Diffusion coefficient of crowding-limited Kawasaki dynamics of a lattice gas with nearest-neighbour attraction

Each site of an infinite chain is empty (0) or holds a particle (1). Strings of adjacent sites change at these rates:
0100 ⇌ 0010: 1 both ways
0101 ⇌ 0011: 1/2 forward, 1/20 back
1100 ⇌ 1010: 1/20 forward, 1/2 back
1101 ⇌ 1011: 1/40 both ways
The equilibrium is a Markov chain along the line, in which 1 follows 0 with probability 1/3 and 0 follows 1 with probability 1/6. Particles are conserved, so there is no gap: if nothing else is conserved, hydrodynamics predicts that a wave of small wave number k relaxes at the rate Dk². Bound the Green–Kubo coefficient D.

Bounds are rounded outwards (lower ones down, upper ones up). Percentages come from the printed bounds, and the one after “at least” is rounded down.

The density is 2/3, and the particle number's variance per site is χ = (2/9)(3/2)/(1/2) = 2/3. By the Varadhan–Spohn formula, Dχ is the infimum of ΣPc(d + δG)². The sum is over the forward moves, of probability P, rate c and particle displacement d, and δG is the change in any weighted count G of local patterns. G = 0 gives Dχ ≤ (1/81) + (1/162)(1/2) + (5/81)(1/20) + (5/162)(1/40) = 25/1296, so D ≤ 25/864.

Upper bounds. Let N count a pattern, with * for any site. Scaling one count optimally removes b²/A, where b = ΣPc·d·δG and A = ΣPc·δG². For G = N(1*11) − N(11*1), the flux Pc, in units of 1/104976, splits by (d, δG) as (1, −1): 416, (1, 0): 952, (1, 1): 556, (1, 2): 101. The distinct gains from a pattern of up to 4 sites that contains no 0, alone or less its mirror image:
G | b | A | D ≤
N(1*11) | 19/11664 | 559/93312 | 0.02828
N(1*11) − N(11*1) | 19/5832 | 86/6561 | 0.02773

Lower bounds. Take other reversible rates a, of either sign, on the same moves, such that forward minus backward rates in a window equal h(window less its last site) − h(window less its first). Then ΣPa·δG = 0 for every G, and Cauchy–Schwarz gives Dχ ≥ (ΣPad)²/Σ(Pa²/c).
With each rule padded to 4 sites, take a = 32 for 0100→0010, 30 for 0101→0011, 3 for 1100→1010, 1 for 1101→1011. Then h = 32[*1*] − 29[*11] + 2[1*1] − 29[11*] + 27[111], where brackets test a pattern. So Dχ ≥ (43/54)²/(2924/81), and D ≥ 43/1632.
With each rule padded to 6 sites, take a = 88 for 001000→000100, 86 for 001001→000101, 86 for 101000→100100, 84 for 101001→100101, 70 for 001010→000110, 80 for 001011→000111, 50 for 101010→100110, 60 for 101011→100111, 7 for 011000→010100, 5 for 011001→010101, 8 for 111000→110100, 6 for 111001→110101, 1 for 011010→010110, 2 for 011011→010111, 2 for 111010→110110, 3 for 111011→110111. Then h = 88[**1**] − 2[**1*1] − 81[**11*] + 3[**111] + 2[*1**1] + 16[*1*1*] − 12[*1*11] − 81[*11**] + 66[*111*] + 9[*1111] + 2[1**1*] − 2[1*1**] − 18[1*1*1] + 18[1*111] − 12[11*1*] + 9[11*11] + 3[111**] + 18[111*1] + 9[1111*] − 27[11111]. So Dχ ≥ (55/27)²/(231.23), and D ≥ 0.02691.

Optimizing over all patterns, or all such rates, within a window:
sites | independent choices of a | D ≥ | D ≤ | seconds
2 | – | – | 0.02894 | <0.01
3 | – | – | 0.02894 | <0.01
4 | 2 | 0.02634 | 0.02773 | <0.01
5 | – | – | 0.02746 | 0.01
6 | 4 | 0.02693 | 0.02738 | 0.05
7 | – | – | 0.027343 | 0.2
8 | 10 | 0.02718 | 0.027333 | 0.8
10 | 32 | 0.027267 | – | 1

So 0.027267 ≤ D ≤ 0.027333, a width of 0.24% of the upper bound. The uncorrelated estimate G = 0 is too high by at least 5.8%.